Choosing moments to bound the energy of a six-site piece of the triangular lattice in the Hubbard model

The sites, with one orbital each, lie on a triangular grid:

 1   2   3
       4   5   6

The seven nearest-neighbour bonds are 1–2–3–4–5–6, 2–4 and 3–5. The Hamiltonian is H = −t Σ hᵢⱼ + U Σ nᵢ↑nᵢ↓, where hᵢⱼ = Σσ (c†ᵢσ cⱼσ + h.c.) hops along a bond. Here t = 1 and U = 12, so energies are in units of t.

E₀ is the lowest energy of this finite lattice model with five electrons. Which of nine families of constraints raise a lower bound on it most cheaply?

Bounds are rounded outwards (lower ones down, upper ones up). Unless stated otherwise, gaps and percentages come from the printed numbers.

The one-electron levels are −2.709, −1, −0.194, 1 (twice) and 1.903, so five free electrons leave an open shell, with one in the orbital at −0.194, at a total of −7.61. With the interaction, the best determinant found gives E₀ ≤ −2.4452, and a Lanczos vector of spin 1/2 over 300 determinants gives E₀ ≤ −3.5963. Their difference, 1.1511, serves as the correlation energy.

A ground state chosen with total Sᶻ = ½ makes the matrix ⟨A†B⟩ positive semidefinite for A, B in any list of operators, and has ⟨A†(Σnᵢ − 5)⟩ = ⟨A†(Sᶻ − ½)⟩ = 0, so the least ⟨H⟩ under these conditions is a lower bound. The first list has 1, cᵢσ, nᵢ, nᵢ↑nᵢ↓, cᵢ↑cᵢ↓, the spins Sᵢ and their adjoints. Operators that lead to an impossible sector are set to annihilate the state. Averaging over the four permutations of the sites that preserve H leaves 91 unknown moments, and the bound is −7.6125, which up to rounding is no better than dropping the interaction. No state has the optimal moments found. They make site 2 empty, single and double with probabilities p₀ = 0.086, p₁ = 0.914 and p₂ = 0.000, for which Cauchy–Schwarz limits √(⟨h₁₂⟩² + ⟨h₂₃⟩² + ⟨h₂₄⟩²) to √(8p₁)(√p₀ + √p₂) = 0.79, yet they have √(1.448² + 0.861² + 0.861²) = 1.89.

At site 2 the equations of motion are
  [c₂↑, H] = −c₁↑ − c₃↑ − c₄↑ + 12n₂↓c₂↑,
  [n₂↓c₂↑, H] = 12n₂↓c₂↑ − (n₂↓c₁↑ − S⁻₂c₁↓ + c†₁↓c₂↑c₂↓) − (n₂↓c₃↑ − S⁻₂c₃↓ + c†₃↓c₂↑c₂↓) − (n₂↓c₄↑ − S⁻₂c₄↓ + c†₄↓c₂↑c₂↓).
They suggest some of these nine candidates, each taken together with adjoints, spin-rotated images and i ↔ j:
- Hubbard operators: nᵢ↓cᵢ↑ on the 6 sites
- bond hops: c†ᵢσ cⱼσ′ on the 7 bonds
- spin-dressed electrons: Sᶻᵢcⱼ↑ + S⁻ᵢcⱼ↓ on the 7 bonds
- pair-dressed holes: c†ⱼ↓cᵢ↑cᵢ↓ on the 7 bonds
- electron triples: cᵢ↑cᵢ↓cⱼ↑ on the 7 bonds
- distant spin dressings: Sᶻᵢcₖ↑ + S⁻ᵢcₖ↓ on the 5 pairs i, k two bonds apart
- two-site density matrices: ρ ⪰ 0 on the 7 bonds
- four-site density matrices: ρ ⪰ 0 on the 7 connected sets of four
- stationarity conditions: ⟨[H, A†B]⟩ = 0, true of any eigenstate, for A and B of the form cᵢ↑ or nᵢ↓cᵢ↑

Each round tries every candidate left. The table gives the share of the remaining gap that it closes, and in brackets the moments that it adds. Of those that close at least 2% and a third of the round's largest share, the best per added moment is kept. A row ends when its family is kept, and too large means over 3500 moments. We stop after six rounds. Figures for sets whose bounds aren't printed use unrounded values.

candidate | round 1 | round 2 | round 3 | round 4 | round 5 | round 6
Hubbard operators | 82% (36) | 69% (20)
bond hops | 74% (130) | 61% (120) | 19% (120) | 13% (106) | 5% (81) | 10% (67)
spin-dressed electrons | 0% (101) | 25% (85) | 58% (114) | 52% (170)
pair-dressed holes | 54% (84) | 18% (74) | 11% (106) | 10% (153) | 37% (177)
electron triples | 0% (81) | 0.4% (69) | 0% (69) | 0% (69) | 2% (61) | 17% (20)
distant spin dressings | 0% (60) | 13% (60) | 50% (72)
two-site density matrices | 63% (16)
four-site density matrices | too large | too large | too large | too large | too large | too large
stationarity conditions | 0% (38) | 3% (34) | 4% (28) | 7% (28) | 7% (28) | 15% (20)

round | added | moments | largest block | seconds for the kept set | E₀ ≥ | gap/correlation energy
1 | two-site density matrices | 107 | 8 | 0.05 | −5.0817 | 129%
2 | Hubbard operators | 127 | 8 | 0.06 | −4.0495 | 39%
3 | distant spin dressings | 199 | 9 | 0.09 | −3.8223 | 20%
4 | spin-dressed electrons | 369 | 14 | 0.2 | −3.7038 | 9.3%
5 | pair-dressed holes | 546 | 19 | 0.3 | −3.6642 | 5.9%
6 | electron triples | 566 | 19 | 0.4 | −3.6528 | 4.9%

The spin-dressed electrons work together with the two-site density matrices: they raise the bound by under 0.001 in round 1, but by 0.375 in round 2. Once the Hubbard operators are in, the gain from bond hops falls from 0.904 to 0.087. Leaving one family out of the final set multiplies its gap by 1.27 (two-site density matrices), 7.8 (Hubbard operators), 2.1 (distant spin dressings), 3.1 (spin-dressed electrons), 1.86 (pair-dressed holes) and 1.20 (electron triples).

Here are some uncertified moments of the optima found, beside the symmetry-averaged trial state's. Some spin correlations are left out.

moment | round 1 | round 2 | round 6 | trial state
⟨n₁⟩ | 0.927 | 0.962 | 0.959 | 0.965
⟨n₂⟩ | 0.838 | 0.816 | 0.833 | 0.830
⟨n₃⟩ | 0.735 | 0.722 | 0.707 | 0.706
⟨n₁↑n₁↓⟩ | 0.009 | 0.007 | 0.007 | 0.007
⟨n₂↑n₂↓⟩ | 0.027 | 0.018 | 0.019 | 0.019
⟨n₃↑n₃↓⟩ | 0.018 | 0.018 | 0.015 | 0.015
⟨h₁₂⟩ | 0.766 | 0.583 | 0.547 | 0.526
⟨h₂₃⟩ | 0.979 | 0.763 | 0.645 | 0.636
⟨h₃₄⟩ | 0.932 | 0.875 | 0.981 | 0.991
⟨S₁·S₂⟩ | – | – | −0.359 | −0.352
⟨S₂·S₃⟩ | – | – | −0.143 | −0.133
⟨S₃·S₄⟩ | – | – | −0.280 | −0.297

The mean occupations per one-electron orbital, each rounded on its own, are:

level | round 1 | round 2 | round 6 | trial state
−2.709 | 1.944 | 1.715 | 1.618 | 1.614
−1.000 | 1.629 | 1.308 | 1.349 | 1.334
−0.194 | 0.890 | 0.984 | 0.976 | 0.963
1.000 | 0.183 | 0.462 | 0.412 | 0.424
1.903 | 0.170 | 0.068 | 0.232 | 0.241

With the multipliers checked in interval arithmetic, the families kept give −3.6528 ≤ E₀ ≤ −3.5963. For other values of U, here is the bracket with the first list and Hubbard operators, and the share of it that one more family closes. Families that would need 1800 moments or more in the original model are left out.

U | −8 | −2 | 1 | 2 | 4 | 8 | 16
E₀ ≤ | −19.889 | −9.959 | −6.720 | −6.012 | −5.035 | −4.053 | −3.338
E₀ ≥ | −20.739 | −10.151 | −6.779 | −6.200 | −5.472 | −4.716 | −4.050
bond hops | 25% | 35% | 39% | 41% | 38% | 28% | 15%
spin-dressed electrons | 25% | 44% | 68% | 70% | 70% | 69% | 66%
pair-dressed holes | 45% | 46% | 40% | 32% | 24% | 15% | 8%
electron triples | 0% | 0% | 0% | 0% | 0% | 0% | 0%
distant spin dressings | 9% | 16% | 26% | 26% | 29% | 35% | 35%
two-site density matrices | 42% | 28% | 32% | 31% | 30% | 33% | 40%
stationarity conditions | 2% | 6% | 1% | 1% | 2% | 2% | 2%